Boundary terms in a cluster bound for the site-dependent Hubbard model on a chain with triangles, four-rings and four sites per cell at n = 3/8

Spin-½ electrons move on an infinite one-dimensional lattice with sites A, B, C and D in each cell. Each cell's bonds, with the far end's cell offset in brackets, are of four types:
  α: A–D, C–A(1)
  β: B–C, B–D
  γ: C–D
  δ: C–C(1), D–D(1)
Coordination numbers are 2 for A and B, and 5 for C and D.

  H = −Σ_bonds t T_ij + Σ_sites U d_i,

with T_ij = Σ_σ (c†_iσ c_jσ + h.c.), n_i = n_i↑ + n_i↓ and d_i = n_i↑ n_i↓. Here t = 1; U = 4 on A; U = 0 on B, C and D. There are n = 3/8 electrons per site, or 3/2 per cell, and e is the ground-state energy per site.

Take the cluster B0 C0 D0 A1 D1, with sites numbered 1 to 5 in that order. Sites are named by position, so B1 is site B of cell 1. Which equalities between the means of equivalent operators raise its lower bound on e most, starting from equal weights?

Bounds are rounded outwards (lower ones down, upper ones up). Gaps and percentages come from the printed numbers.

Averaging a ground state over the lattice's symmetries keeps its energy and gives equivalent terms equal means. The equivalent sites are C ~ D. So if a cluster operator h has the same total coefficient, for each type of term, as one cell of H − μ Σ n_i, then 4e − 1.5μ = ⟨h⟩, which is at least the lowest level λ of h over all sectors of particle number and Sᶻ. Each bound has its own best μ, and a cluster's means refer to a mixture of the lowest states of h with the right density. The cluster has the bonds α 24 45, β 12 13, γ 23, δ 35. Equal weights give
  h = −(T_12 + T_13 + T_23 + T_24 + T_45) − 2 T_35 + 4 d_4 − μ[(n_1 + n_4) + (2/3)(n_2 + n_3 + n_5)],
and e ≥ −1.4896 at μ ≈ −0.85. The largest sector has 100 states. Some of the means that should agree are (uncertified)
  T_24 0.461, T_45 0.571;
  T_12 0.578, T_13 0.784;
  n_2 0.371, n_3 0.753, n_5 0.558.

Upper bounds come from trial states. Uncorrelated sites, filled at random so as to minimize just the on-site terms, have energy 0. A Hartree–Fock state with no appreciable local spins and about equal densities on equivalent sites gives e ≤ −1.0643. Matrix-product states of bond dimension 16, 40 and 100 give e ≤ −1.0559, −1.0644 and −1.0663. A gap is the distance from a lower bound to −1.0663, relative to the energy 1.0663 gained over the uncorrelated sites.

If operators F and G are equivalent in the lattice, a multiple of F − G may be added to h, and the best one forces ⟨F⟩ = ⟨G⟩. We write X_ij = Σ_σ (c†_iσ c_jσ + h.c.) n_i,−σ and Y_ij = Σ_σ (c†_iσ c_jσ + h.c.)(n_i,−σ − n_j,−σ)². For the five types of operator whose means disagree most, among simple ones on up to three orbitals, imposing just the most violated relation gives
  n_3 − n_2, with mean 0.382: e ≥ −1.4594;
  T_13 − T_12, with mean 0.206: e ≥ −1.4685;
  X_32 − X_23, with mean 0.193: e ≥ −1.4687;
  Y_13 − Y_12, with mean 0.192: e ≥ −1.4780;
  X_31 − X_21, with mean 0.180: e ≥ −1.4743.
Each step below makes such trials and keeps the best, reoptimizing all coefficients. An arrow is a translation, and ~ another symmetry.
step | F | G | their sites | ⟨F⟩, ⟨G⟩ before | both after | lower bound | its rise as a share of the starting gap
1 | n_3 | n_2 | D0 ~ C0 | 0.753, 0.371 | 0.576 | −1.4594 | 7.1%
2 | n_3 | n_5 | D0 → D1 | 0.576, 0.492 | 0.552 | −1.4574 | 0.5%
3 | T_12 | T_13 | B0 C0 ~ B0 D0 | 0.692, 0.672 | 0.683 | −1.4564 | 0.2%
4 | T_24 | T_45 | C0 A1 ~ A1 D1 | 0.618, 0.613 | 0.615 | −1.4564 | 0%

Every step only shifts weight between terms that h already had. Rounded to three decimals, the final certificate, at μ = −1.099, adds to h
  0.824(n_3 − n_2) + 0.171(n_3 − n_5) + 0.377(T_12 − T_13) + 0.036(T_24 − T_45).
With 0, 1, 2, … electrons the lowest levels are about 0.00, −2.10, −4.177, −4.177, −4.177, −3.53, −2.67, −0.38, 2.96, 7.19, 12.79. The proved minimum gives e ≥ [−4.1773 − 1.099 × 1.5]/4 ≥ −1.4565. A separate certificate, not shown, has less rounded coefficients, and its own minimum over all particle numbers gives −1.4564.

Optimizing the weights of H's terms imposes 4 relations and gives −1.4564. Whole families, with S_i the spin at i, P_ij = c†_i↑ c†_i↓ c_j↓ c_j↑ + h.c., S_ij = ½ c†_i σ c_j + h.c. (σ being the Pauli matrices) and R_kij = c†_k↑ c†_k↓ (c_i↓ c_j↑ + c_j↓ c_i↑) + h.c., add next to nothing to that. The trials were of d_i, n_i n_j, S_i·S_j, P_ij, X_ij, Y_ij, n_i d_j, d_i d_j, n_k T_ij, S_k·S_ij, R_kij, d_k T_ij, n_k S_i·S_j and d_k S_i·S_j, alone and in combination.

The gap 0.3901 of the best bound splits among the terms of H by the difference of their uncertified means:
term | coefficient per site | mean in the bound | in the best trial state | part of the gap
d_i on A | 1 | 0.004 | 0.003 | −0.001
T_ij on α bonds | −0.5 | 0.615 | 0.492 | 0.062
T_ij on β bonds | −0.5 | 0.684 | 0.747 | −0.032
T_ij on γ bonds | −0.25 | 1.059 | 0.998 | 0.015
T_ij on δ bonds | −0.5 | 1.092 | 0.401 | 0.346

Result: −1.4564 ≤ e ≤ −1.0663, a gap of 37%. The lower bound comes from the separate certificate for step 4.